Weighted clusters for the spin-1/2 Heisenberg model in a field on the bilayer triangular lattice, J = (1, 0.3), h = 1.5

Spins 1/2 sit on the infinite bilayer triangular lattice. Its 2D cell has two sites (A1, A2), and A1(1,0) is A1 shifted by (1,0) cells. Each cell's seven bonds form two symmetry classes:
class 1, J₁ = 1: A1–A1(1,0), A1–A1(0,1), A1–A1(1,−1), A2–A2(1,0), A2–A2(0,1), A2–A2(1,−1) (in a layer, making separate nets)
class 2, J₂ = 0.3: A1–A2 (rungs, making dimers)
H = Σ J Sᵢ·Sⱼ − h Σ Sᶻᵢ counts each bond once, with h = 1.5 and ħ = 1. Bound the ground-state energy per site, e.

Bounds are rounded outwards (lower ones down, upper ones up). Unless stated otherwise, gaps and percentages come from the printed numbers.

Let c₁, c₂ be the means of ⟨S·S⟩ over each class and m that of ⟨Sᶻ⟩ over the sites. Then e = 3c₁ + 0.15 c₂ − 1.5 m. Let each bond take the field (5/21)|J| from each end. One bond splits by its total Sᶻ, with levels −0.75, 0.25, 1/84, 41/84 in class 1; −0.225, 0.075, 1/280, 41/280 in class 2. Term by term, e ≥ −3 × 0.75 − (1/2) × 0.225 = −2.3625.

Any state bounds e from above. These repeat a unit along the given cell vectors, perhaps with commuting or disjoint gates on top, so that interval arithmetic can evaluate them on the infinite lattice.
optimized unit | repeated by | e ≤
six unentangled spins | (1,1) (1,−2) | −0.5296
six spins with 21 commuting gates exp(−iθSᶻSᶻ), one a bond, in local axes | (1,1) (1,−2) | −0.6471
two 12-site clusters | (3,0) (2,−4) | −0.6242
two 12-site clusters joined by six 4-site gates | (3,0) (2,−4) | −0.6566

For Anderson's cluster bound, spread one cell's total couplings, 6 for c₁, 0.3 for c₂ and −3 for m, over the matching terms in a cluster, to make an operator W. Averaged over its symmetry copies, ⟨W⟩ = 2e in the ground state, so e ≥ λ/2 for its lowest eigenvalue λ. The weights can be tuned, and other terms added with weights that cancel over equivalent places, since neither changes that average. These are six of 42 clusters tried with tuned weights, each the best trade-off of bound and simplicity in its size range, except V, picked as a weaker contrast:
I, a class-1 bond with three of its ten neighbours: A1, A1(1,0), A2, A1(0,1), A1(1,−1)
II, A1 with six of its seven neighbours: A1, A1(−1,0), A1(0,−1), A1(−1,1), A1(0,1), A1(1,−1), A2
III, A1 with its seven neighbours: A1, A2, A1(1,0), A1(−1,0), A1(0,1), A1(0,−1), A1(1,−1), A1(−1,1)
IV, a class-1 bond with its ten neighbours: A1, A1(1,0), A1(0,1), A1(1,−1), A2, A2(1,0), A1(−1,0), A1(2,0), A1(0,−1), A1(1,1), A1(−1,1), A1(2,−1)
V, a class-1 triangle with six of its twelve neighbours and three further sites: A1, A1(1,0), A1(0,1), A1(1,1), A1(1,−1), A1(−1,1), A2, A2(1,0), A2(0,1), A2(1,1), A2(1,−1), A2(−1,1)
VI, a class-1 bond with its ten neighbours and two further sites: A1, A1(1,0), A1(0,1), A1(1,−1), A2, A2(1,0), A2(0,1), A2(1,−1), A1(−1,0), A1(2,0), A1(0,−1), A1(1,1), A1(−1,1), A1(2,−1)

The table has certified lower bounds on e, with the number of free weights in brackets. The gap is from a row's best bound to the best trial state's energy, relative to that energy's magnitude, 0.6566.
cluster | sites | bonds by class | equal weights | tuned weights | added pair terms | added three-site terms | gap | seconds
I | 5 | 5+1 | −1.2080 | −0.9260 (5) | −0.9211 (11) | −0.8298 (21) | 26% | 0.2
II | 7 | 9+1 | −1.0348 | −0.8080 (8) | −0.8025 (24) | −0.7608 (75) | 16% | 0.8
III | 8 | 12+1 | −0.9943 | −0.7659 (3) | −0.7656 (5) | −0.7483 (9) | 14% | 0.9
IV | 12 | 20+2 | −0.8808 | −0.7379 (10) | −0.7274 (40) | −0.7093 (193) | 8.0% | 53
V | 12 | 18+6 | −0.8875 | −0.7994 (3) | −0.7978 (9) | −0.7711 (37) | 17% | 7
VI | 14 | 24+4 | −0.8617 | −0.7351 (13) | −0.7226 (59) | not run | 10% | 27
On IV, tuned weights close 64% of the gap from −0.8808, added pair terms 4.7% and added three-site terms 8.1%. The 8 sites of III beat the 12 of V by 0.0228.

Number the sites of IV from 1 to 12. Each row's terms share its weight evenly.
for | terms | equal weight | mean in a ground state of that W | tuned weight
c₁ | 1–2 | 0.3 | −0.493 | 0.718
c₁ | 1–3, 1–4, 2–3, 2–4 | 1.2 | −0.059 | 1.966
c₁ | 1–7, 2–8 | 0.6 | −0.032 | 0.692
c₁ | 1–9, 1–11, 2–10, 2–12 | 1.2 | −0.104 | 1.45
c₁ | 3–10, 3–11, 4–9, 4–12 | 1.2 | −0.376 | 0.672
c₁ | 5–6 | 0.3 | −0.645 | 0.008
c₁ | 7–9, 7–11, 8–10, 8–12 | 1.2 | −0.354 | 0.494
c₂ | 1–5, 2–6 | 0.3 | −0.263 | 0.3
m | 1, 2 | −0.5 | 0.013 | −1.524
m | 3, 4 | −0.5 | 0.086 | −0.567
m | 5, 6 | −0.5 | 0.027 | −0.09
m | 7, 8 | −0.5 | 0.146 | −0.247
m | 9, 10, 11, 12 | −1 | 0.114 | −0.572
Equal weights let c₁ be −0.645 on 5–6 but −0.032 on the equivalent 1–7. Tuning gives these two terms the weights 0.0080 and 0.35, and both means become −0.171 in a mixture of the tuned W's lowest states. For total Sᶻ = −1, 0, 1, 2, 3, W's lowest levels are −1.4326, −1.4756, −1.4758, −1.4758, −1.4601, and no other sector goes below the least of them. With these rounded weights, interval Cholesky factorization proves W ≥ −1.4758, so e ≥ −0.7379.

That optimum still tells apart operators that the lattice makes equivalent. Added terms equalize the sets (a), (b) and (c) in turn, each the best of up to four tried, using seven of the 30 further free weights.
set | added terms | mean just before its turn | weight
(a) | Sᶻ₁Sᶻ₈, Sᶻ₂Sᶻ₇ | −0.007 | 0.303
(a) | Sᶻ₃Sᶻ₁₂, Sᶻ₄Sᶻ₁₀, Sᶻ₃Sᶻ₉, Sᶻ₄Sᶻ₁₁ | −0.030 | −0.14
(a) | Sᶻ₉Sᶻ₁₂, Sᶻ₁₀Sᶻ₁₁ | −0.044 | −0.163
(b) | SˣSˣ + SʸSʸ on 1–8, 2–7 | −0.001 | 0.125
(b) | SˣSˣ + SʸSʸ on 3–9, 3–12, 4–10, 4–11 | −0.010 | 0.001
(b) | SˣSˣ + SʸSʸ on 9–12, 10–11 | −0.076 | −0.126
(c) | Sᶻ₁Sᶻ₁₀, Sᶻ₁Sᶻ₁₂, Sᶻ₂Sᶻ₉, Sᶻ₂Sᶻ₁₁ | 0.094 | −0.167
(c) | Sᶻ₃Sᶻ₄ | 0.119 | −0.001
(c) | Sᶻ₃Sᶻ₈, Sᶻ₄Sᶻ₈, Sᶻ₃Sᶻ₇, Sᶻ₄Sᶻ₇ | 0.122 | 0.067
(c) | Sᶻ₁₀Sᶻ₁₂, Sᶻ₉Sᶻ₁₁ | 0.125 | 0.101
The 13 earlier weights are now 0.773, 1.941, 0.75, 1.508, 0.555, 0.013, 0.46, 0.3, −1.62, −0.516, −0.093, −0.293, −0.478. With this rounding, W ≥ −1.4649, so e ≥ −0.7325, a gain of 0.0054. With unrounded weights, the three steps bring 30%, 41% and 29% of the gain. The table's −0.7274 comes from a separate certificate, with all 40 free weights tuned to seven decimals.

The best lower bound is the table's entry for IV with added three-site terms, whose certificate isn't printed. So −0.7093 ≤ e ≤ −0.6566, which is 0.1270 to 0.1797 below the unentangled state's −0.5296. Diagonalizing 16 sites with periods (3,−2) (1,2) gives an uncertified −0.5779, which the upper bound rules out for the infinite lattice.
uncertified mean | optimum of cluster IV | best trial state | difference × coefficient in e
c₁ | −0.1638 | −0.1340 | 0.0894
c₂ | −0.1995 | −0.0542 | 0.0218
m | 0.1252 | 0.1643 | −0.0587
The last column adds up to 0.0525, which differs from cluster IV's gap of 0.0527 owing to rounding.

Retuning cluster IV, without added terms, at other values of h gives these bounds, beside its uncertified means:
h | e ≥ | c₁ | c₂ | m
0 | −0.6450 | −0.20 | −0.22 | 0.00
0.5 | −0.6563 | −0.20 | −0.21 | 0.04
1 | −0.6882 | −0.19 | −0.21 | 0.08
2 | −0.8132 | −0.15 | −0.16 | 0.17
2.5 | −0.9057 | −0.13 | −0.16 | 0.20
3.5 | −1.1495 | −0.04 | −0.06 | 0.29
Used as a trial state at another h, the original ground state has energy e + (−m)(h − 1.5), which can't be below that row's bound. Since e ≤ −0.6566, h = 3.5 gives m ≤ (−1.1495 + 0.6566)/(−2) ≤ 0.247 and h = 0 gives m ≥ (−0.6450 + 0.6566)/1.5 ≥ 0.007.